Two-electron density-matrix bounds for triplet CoOH, (10e, 7o)

The model geometry, chosen for the triplet, is Cs, with these bond lengths in Å: Co–O 1.74; O–H 0.98. Angle: H–O–Co 109°. H is the Coulomb Hamiltonian of 10 electrons in the 7 natural orbitals of a ³A′ CASSCF/def2-TZVP solution, with 13 inner orbitals (10 a′, 3 a″) kept full. This finite model is defined by its integrals in double precision, and its lower bounds say nothing about the continuum.

Orbitals (Cs labels; main atomic weights):
1 (a′): on O; O 2p 84%
2 (a′), 3 (a′): Co 3d
4 (a′): on Co; Co 3d 52%, Co 4s 46%
5 (a″), 6 (a″): Co 3d
7 (a′): on Co; Co 3d 43%, Co 4s 42%

The determinant Φ with occupations |2222110⟩ and unpaired spins up lies at −1456.7472 hartree. E is H's lowest triplet eigenvalue, in millihartree (mEh) from there, and −E will be called the correlation energy. How closely does each positivity condition bound E, and what does it forbid?

Energy bounds are rounded outwards (lower ones down, upper ones up). The gaps and percentages that follow come from the printed numbers, and are rounded down where marked ≥.

⟨H⟩ is linear in the one- and two-electron density matrices (the moments), so its minimum under conditions that every state obeys is a lower bound, here certified in interval arithmetic. The minimizing moments are called the optimum. With annihilators a, occupations n = a†a and their total N, ⟨B†B⟩ ≥ 0 for any linear combination B of monomials aa (D), a†a† (Q) or a†a (G). For aaa (T1) or a†aa (T2), the three-electron terms cancel in ⟨B†B + BB†⟩ ≥ 0. With S_z = S = 1, the sum rules are ⟨X(N↑ − 6)⟩ = ⟨X(N↓ − 4)⟩ = ⟨XS₊⟩ = 0 for X = 1 or a†a. They fix 15 ↑↑, 24 ↑↓ and 6 ↓↓ electron pairs, and 0, 3 and 3 hole pairs. The 923 distinct moments fill blocks of these sizes.
operators | A′ | A″
D, Q, ΔS_z = 0 | 29 | 20
D, Q, ΔS_z = ±1 | 11 | 10
G, ΔS_z = 0 | 58 | 40
G, ΔS_z = ±1 | 29 | 20
T1, ΔS_z = ±1/2 | 75 | 72
T1, ΔS_z = ±3/2 | 15 | 20
T2, ΔS_z = ±1/2 | 260 | 230
T2, ΔS_z = ±3/2 | 75 | 72

H couples Φ by V = 43 mEh to a function with occupations |2221111⟩ that lies Δ = 88 above it, so those two alone reach about Δ/2 − √(V² + Δ²/4) = −18. Full CI (100 ³A′ functions) gives a state Ψ with the leading weights |2222110⟩ 0.500, |2221111⟩ 0.194, |2220112⟩ 0.165, |2112220⟩ 0.080, |2111221⟩ 0.031, |2110222⟩ 0.026 and occupations 1.999, 1.861, 1.860, 1.390, 1.140, 1.140, 0.611. With such a weight, Φ may lie well above the Hartree–Fock determinant, which would make relative gaps look smaller. Another triplet lies only about 2.5 mEh higher, so an optimum may resemble a mixture of states more than Ψ. Ψ proves E ≤ −107.9894 and is numerically exact, so a lower bound's gap to that is its own slack. Among cheaper upper bounds, CISD (49 functions) gives −105.1 and CISDT (85 functions) gives −105.5, with excitations counted by orbital occupations.

In the ladder, Pauli caps each spin orbital at one electron. An eigenvalue is the least value of a condition's mean square over B with coefficients of norm 1, and the last column has those below −10⁻⁵ of the next two conditions, at each optimum.
conditions | E ≥ | gap | gap over −E | seconds | eigenvalues
D | −6206 | 6098.0106 | 5647% | 0.4 | Q −4.0, G −21
D+Pauli | −3199 | 3091.0106 | 2862% | 0.3 | Q −1.0, G −6.6
DQ | −147.3 | 39.3106 | 36% | 0.4 | G −0.47, T1 −0.35
DG | −140.7 | 32.7106 | 30% | 0.4 | Q −0.17, T1 −0.11
DQG | −121.28 | 13.2906 | 12% | 0.6 | T1 −0.082, T2 −0.17
DQG+T1 | −109.534 | 1.5446 | 1.4% | 1.0 | T2 −0.030
DQG+T2 | −108.0002 | 0.0108 | 0.010% | 6.8 | –
DQG+T1+T2 | −108.0002 | 0.0108 | 0.010% | 7.4 | –

D alone lets orbital 6 [Co 3d] hold 4.97 electrons, and Pauli closes 49% of the D gap.

The D+Pauli optimum violates Q, for example on orbitals 1 [on O] and 7 [on Co]. For B = a†₁↑a†₇↑, B†B = (1−n₁↑)(1−n₇↑) = 1 − n₁↑ − n₇↑ + n₁↑n₇↑ has the rounded mean 0.000 in Ψ, but −0.983 in that optimum. In all, Q closes 99% of the D+Pauli gap. Imposing this inequality alone gives E ≥ −3184, or 0.5% of the gain from Q. All of Q on these 2 orbitals gives E ≥ −2374, or 27% of that gain.

The DQ optimum violates G, for example on orbitals 4, 7 [on Co]. Take B₁ = a†₇↑a₄↑ and B₂ = a†₄↓a₇↓.
rounded mean of | Ψ | DQ
B₁†B₁ = n₄↑(1−n₇↑) = n₄↑ − n₄↑n₇↑ | 0.639 | 0.589
B₂†B₂ = (1−n₄↓)n₇↓ = n₇↓ − n₄↓n₇↓ | 0.248 | 0.045
B₁†B₂ = a†₄↑a₇↑a†₄↓a₇↓ = a†₄↑a†₄↓a₇↓a₇↑ | −0.333 | −0.361
In the last column the cross term's size exceeds the Cauchy–Schwarz limit √(0.589×0.045) = 0.163. For B = B₁ + 2B₂, ⟨B†B⟩ = 0.589 + 4×0.045 − 4×0.361 = −0.675, against 0.299 in Ψ. In all, G closes 66% of the DQ gap. Imposing this 2×2 block alone gives E ≥ −146.8, or 1.9% of the gain from G. All of G on these 2 orbitals gives E ≥ −143.4, or 15% of that gain.

The DG optimum violates Q, for example on orbital 5 [Co 3d]. For B = a†₅↑a†₅↓, B†B = (1−n₅↑)(1−n₅↓) = 1 − n₅↑ − n₅↓ + n₅↑n₅↓ has the rounded mean 0.000 in Ψ, but −0.042 in that optimum. In all, Q closes 59% of the DG gap. Imposing this inequality alone gains next to nothing.

The DQG optimum violates T1, for example on orbitals 2, 5, 6 [Co 3d]. For B = a₆↓a₅↓a₂↓ (braces are anticommutators), {B†, B} = n₂↓n₅↓n₆↓ + (1−n₂↓)(1−n₅↓)(1−n₆↓) = 1 − n₂↓ − n₅↓ − n₆↓ + n₂↓n₅↓ + n₂↓n₆↓ + n₅↓n₆↓ has the mean 0.010 in Ψ, but −0.029 in that optimum. In all, T1 closes 88% of the DQG gap. Imposing this inequality alone gives E ≥ −121.13, or 1.3% of the gain from T1. All of T1 on these 3 orbitals gives E ≥ −121.13, or 1.3% of that gain.

The DQG optimum violates T2, for example on orbitals 2, 3, 5, 6 [Co 3d] and 7 [on Co]. Take B₁ = a†₇↑a₅↓a₃↓ and B₂ = a†₇↑a₆↓a₂↓.
rounded mean of | Ψ | DQG
{B₁†, B₁} = n₃↓n₅↓(1−n₇↑) + (1−n₃↓)(1−n₅↓)n₇↑ = n₇↑ + n₃↓n₅↓ − n₃↓n₇↑ − n₅↓n₇↑ | 0.000 | 0.134
{B₂†, B₂} = n₂↓n₆↓(1−n₇↑) + (1−n₂↓)(1−n₆↓)n₇↑ | 0.002 | 0.029
{B₁†, B₂} = [(1−n₇↑) + n₇↑]a†₃↓a†₅↓a₆↓a₂↓ = a†₃↓a†₅↓a₆↓a₂↓ | 0.000 | −0.088
In the last column the cross term's size exceeds the Cauchy–Schwarz limit √(0.134×0.029) = 0.062. For B = B₁ + 2B₂, ⟨B†B + BB†⟩ = 0.134 + 4×0.029 − 4×0.088 = −0.102, against 0.008 in Ψ. In all, T2 closes 99.9% of the DQG gap. Imposing this 2×2 block alone gives E ≥ −121.05, or 1.7% of the gain from T2. All of T2 on these 5 orbitals gives E ≥ −118.77, or 19% of that gain.

The DQG+T1 optimum violates T2, for example on orbitals 2, 3 [Co 3d], 4 [on Co], 5, 6 [Co 3d] and 7 [on Co]. Take B₁ = a†₃↑a₆↓a₃↓, B₂ = a†₇↑a₅↓a₃↓, B₃ = a†₄↑a₆↓a₂↓ and B₄ = a†₇↑a₆↓a₂↓, with {B₂†, B₃} = 0.
rounded mean of | Ψ | DQG+T1
{B₁†, B₁} = (1−n₃↑)n₃↓n₆↓ + n₃↑(1−n₃↓)(1−n₆↓) = n₃↑ − n₃↑n₃↓ − n₃↑n₆↓ + n₃↓n₆↓ | 0.0073 | 0.0456
{B₂†, B₂} = n₃↓n₅↓(1−n₇↑) + (1−n₃↓)(1−n₅↓)n₇↑ | 0.0001 | 0.0162
{B₃†, B₃} = n₂↓(1−n₄↑)n₆↓ + (1−n₂↓)n₄↑(1−n₆↓) | 0.0002 | 0.0124
{B₄†, B₄} = n₂↓n₆↓(1−n₇↑) + (1−n₂↓)(1−n₆↓)n₇↑ | 0.0018 | 0.0090
{B₁†, B₂} = [n₃↓ + (1−n₃↓)]a†₆↓a†₇↑a₅↓a₃↑ = a†₆↓a†₇↑a₅↓a₃↑ | 0.0000 | −0.0028
{B₁†, B₃} = −[n₆↓ + (1−n₆↓)]a†₃↓a†₄↑a₃↑a₂↓ = −a†₃↓a†₄↑a₃↑a₂↓ | 0.0008 | 0.0011
{B₁†, B₄} = −[n₆↓ + (1−n₆↓)]a†₃↓a†₇↑a₃↑a₂↓ = −a†₃↓a†₇↑a₃↑a₂↓ | −0.0034 | −0.0155
{B₂†, B₄} = [(1−n₇↑) + n₇↑]a†₃↓a†₅↓a₆↓a₂↓ = a†₃↓a†₅↓a₆↓a₂↓ | 0.0000 | −0.0046
{B₃†, B₄} = −[n₂↓n₆↓ − (1−n₂↓)(1−n₆↓)]a†₇↑a₄↑ = (1 − n₂↓ − n₆↓)a†₇↑a₄↑ | −0.0004 | 0.0068
For B = B₁ + B₂ − 2B₃ + 3B₄, the last column gives ⟨B†B + BB†⟩ = 0.0456 + 0.0162 + 4×0.0124 + 9×0.0090 − 2×0.0028 − 4×0.0011 − 6×0.0155 − 6×0.0046 − 12×0.0068 = −0.0198, against 0.0056 in Ψ. In all, T2 closes 99.3% of the DQG+T1 gap. Imposing this 4×4 block alone gives E ≥ −109.530, or 0.3% of the gain from T2. All of T2 on these 6 orbitals gives E ≥ −108.0748, or 95% of that gain.

The optima's moments, here and above, are uncertified. In this selection, n with no arrow counts both spins, and S is an orbital's spin.
rounded mean of | Ψ | DQG+T1+T2 | DQG+T1 | DQG | DQ
n₁ | 1.999 | 1.999 | 1.998 | 1.999 | 1.920
n₂ | 1.861 | 1.860 | 1.784 | 1.547 | 1.665
n₃ | 1.860 | 1.859 | 1.802 | 1.606 | 1.746
n₄ | 1.390 | 1.390 | 1.396 | 1.419 | 1.326
n₅ | 1.140 | 1.140 | 1.176 | 1.321 | 1.392
n₆ | 1.140 | 1.141 | 1.182 | 1.386 | 1.282
n₇ | 0.611 | 0.610 | 0.663 | 0.722 | 0.669
a†₇↑a†₇↓a₄↓a₄↑ | −0.333 | −0.333 | −0.305 | −0.295 | −0.361
a†₇↑a†₇↓a₁↓a₁↑ | −0.017 | −0.017 | −0.019 | −0.016 | −0.018
a†₄↑a†₄↓a₁↓a₁↑ | 0.010 | 0.010 | 0.011 | 0.009 | 0.010
S₅·S₆ | 0.215 | 0.214 | 0.189 | 0.096 | 0.091
S₄·S₇ | 0.056 | 0.056 | 0.057 | 0.044 | 0.128

So −108.0002 ≤ E ≤ −107.9894. CISD provably holds at least 105.1/121.28 ≥ 86.6% of the correlation energy by DQG, and 105.1/108.0002 ≥ 97.3% by DQG+T1+T2.